The magnetization curve of the spin-(½, 1, ½, 3/2) Heisenberg chain of corner-sharing pentagons

Each cell n ∈ ℤ has spins aₙ, bₙ, cₙ and dₙ of lengths ½, 1, ½ and 3/2 (ħ = 1), and

H = H₀ − h Sᶻ_total, with H₀ = Σₙ [aₙ·bₙ + bₙ·dₙ + dₙ·aₙ₊₁ + 1.5 (aₙ·cₙ + cₙ·aₙ₊₁)].

Bound M, the ground state's Sᶻ per cell, for h ≥ 0.

Bounds on energies, M and h are rounded outwards (lower ones down, upper ones up). Widths come from the printed bounds.

Let e(h) be the ground-state energy per cell. At h = 4, the translates of

K = 0.75 a₁·b₁ + 0.25 a₂·b₂ + b₁·d₁ + d₁·a₂ + 1.5 a₁·c₁ + 1.5 c₁·a₂ − 1.75 aᶻ₁ − 2.25 aᶻ₂ − 4 bᶻ₁ − 4 cᶻ₁ − 4 dᶻ₁

add up to H. The lowest sectors of K begin at −10.992 for total Sᶻ = 1 (53 states), −11.183 for 2 (36), −11.242 for 3 (18) and −11.260 for 4 (6). So e(4) ≥ −11.260.

Below, L ≤ e comes in the same way from clusters of up to nine spins, with optimized weights. These are separate certificates, which are not printed, and L(4) = −11.21115 improves on the bound from K. A matrix-product state with ⟨H₀⟩ ≤ ε and magnetization m (both rounded safely) gives e ≤ U = ε − hm, rounded up. Reversing all spins shows that M ≥ 0 for h > 0. A ground state at h is a trial state at h′, so (h′ − h)M ≤ U(h) − L(h′), and the best h′ on each side gives the last column. A cluster certificate proves M = 3.5 for h > 4.937.

h | ε | m | U | L | proved M
0 | −4.4357 | 0.5 | −4.4357 | −4.517 | within ±0.60
0.4 | −4.4357 | 0.5 | −4.6357 | −4.695 | 0.29 to 0.69
0.8 | −4.3417 | 0.6183 | −4.8363 | −4.909 | 0.39 to 1.16
1.2 | −3.776 | 1.2136 | −5.2323 | −5.3 | 0.80 to 1.52
1.6 | −3.4067 | 1.5 | −5.8067 | −5.838 | 1.26 to 1.63
2 | −3.0817 | 1.6644 | −6.4105 | −6.456 | 1.43 to 2.10
2.4 | −1.5729 | 2.3498 | −7.2124 | −7.25 | 1.89 to 2.50
2.8 | −1.2101 | 2.5 | −8.2101 | −8.2124 | 2.40 to 2.51
3.2 | −1.21017 | 2.5 | −9.21017 | −9.21064 | 2.4944 to 2.5013
3.6 | −1.21017 | 2.5 | −10.21017 | −10.21077 | 2.4988 to 2.5025
4 | −1.21017 | 2.5 | −11.21017 | −11.21115 | 2.4994 to 2.5069
4.4 | −1.2101 | 2.5 | −12.2101 | −12.2129 | 2.49 to 2.85
4.8 | 1.5497 | 3.1014 | −13.337 | −13.349 | 2.81 to 3.41
5.2 | 3.5 | 3.5 | −14.7 | −14.7 | 3.5

The trial states stay at m ≈ 1/2 (1/7 of saturation) from h = 0 to 0.4, but with U − L up to 0.0813 there, M is held only loosely. The trial state at h = 0 has, averaged over n, ⟨aᶻₙ⟩ = −0.191, ⟨bᶻₙ⟩ = −0.143, ⟨cᶻₙ⟩ = 0.374, ⟨dᶻₙ⟩ = 0.460, ⟨aₙ·bₙ⟩ = −0.209, ⟨bₙ·dₙ⟩ = −2.437, ⟨dₙ·aₙ₊₁⟩ = −0.892, ⟨aₙ·cₙ⟩ = −0.299 and ⟨cₙ·aₙ₊₁⟩ = −0.299.

The trial energy −1.21017 − 2.5h exceeds L(2.8) by at most 0.00223 and L(4.4) by at most 0.00273, so 2.5 − 0.00223/(h − 2.8) ≤ M ≤ 2.5 + 0.00273/(4.4 − h) in between. For 3.2 ≤ h ≤ 4, this keeps M within 2.494 to 2.507, where 5/2 is 5/7 of saturation. The trial state at h = 3.2 has, averaged over n, ⟨aᶻₙ⟩ = −0.301, ⟨bᶻₙ⟩ = 0.922, ⟨cᶻₙ⟩ = 0.459, ⟨dᶻₙ⟩ = 1.419, ⟨aₙ·bₙ⟩ = −0.668, ⟨bₙ·dₙ⟩ = 1.204, ⟨dₙ·aₙ₊₁⟩ = −0.912, ⟨aₙ·cₙ⟩ = −0.278 and ⟨cₙ·aₙ₊₁⟩ = −0.278.

At h = 3.6, the rows 3.2 and 4 give (−9.21064 + 10.21017)/0.4 ≤ M ≤ (−10.21017 + 11.21115)/0.4. That interval depends on the cluster (a run of sites in the order a₁, b₁, c₁, d₁, a₂, …) as follows. The row a₁…b₂ beats the −11.260 of K on the same cluster, because K has simple weights in place of the optimal ones.

best of up to three clusters of each length, by the sum of both L | L(3.2) | L(4) | M(3.6) | width, as a part of saturation | time
a₁…a₂ | −9.4 | −11.281 | 2.02 to 2.68 | 19% | 0.07 s
a₁…b₂ | −9.27 | −11.234 | 2.35 to 2.56 | 6.0% | 0.2 s
a₁…c₂ | −9.23 | −11.222 | 2.450 to 2.530 | 2.3% | 0.2 s
a₁…d₂ | −9.223 | −11.2202 | 2.467 to 2.526 | 1.7% | 0.8 s
first table (up to 9 spins) | −9.21064 | −11.21115 | 2.4988 to 2.5025 | 0.11% | 2 s

The rounded table can't prove an exactly flat plateau, but it limits how wide one can be. A state of magnetization M has ⟨H₀⟩ ≥ L + hM for every row of the first table. To be a ground state it must lie at or below every trial energy, which is possible only between the fields listed here for chosen values of M.

M | ⟨H₀⟩ ≥ | lowest h | highest h
1/2 | −4.495 | 0 | (−3.776 + 4.495)/(1.2136 − 0.5) ≤ 1.01
3/2 | −3.438 | (−3.438 + 3.776)/(1.5 − 1.2136) ≥ 1.18 | (−3.0817 + 3.438)/(1.6644 − 1.5) ≤ 2.17
5/2 | −1.21064 | (−1.21064 + 1.5729)/(2.5 − 2.3498) ≥ 2.41 | (1.5497 + 1.21064)/(3.1014 − 2.5) ≤ 4.59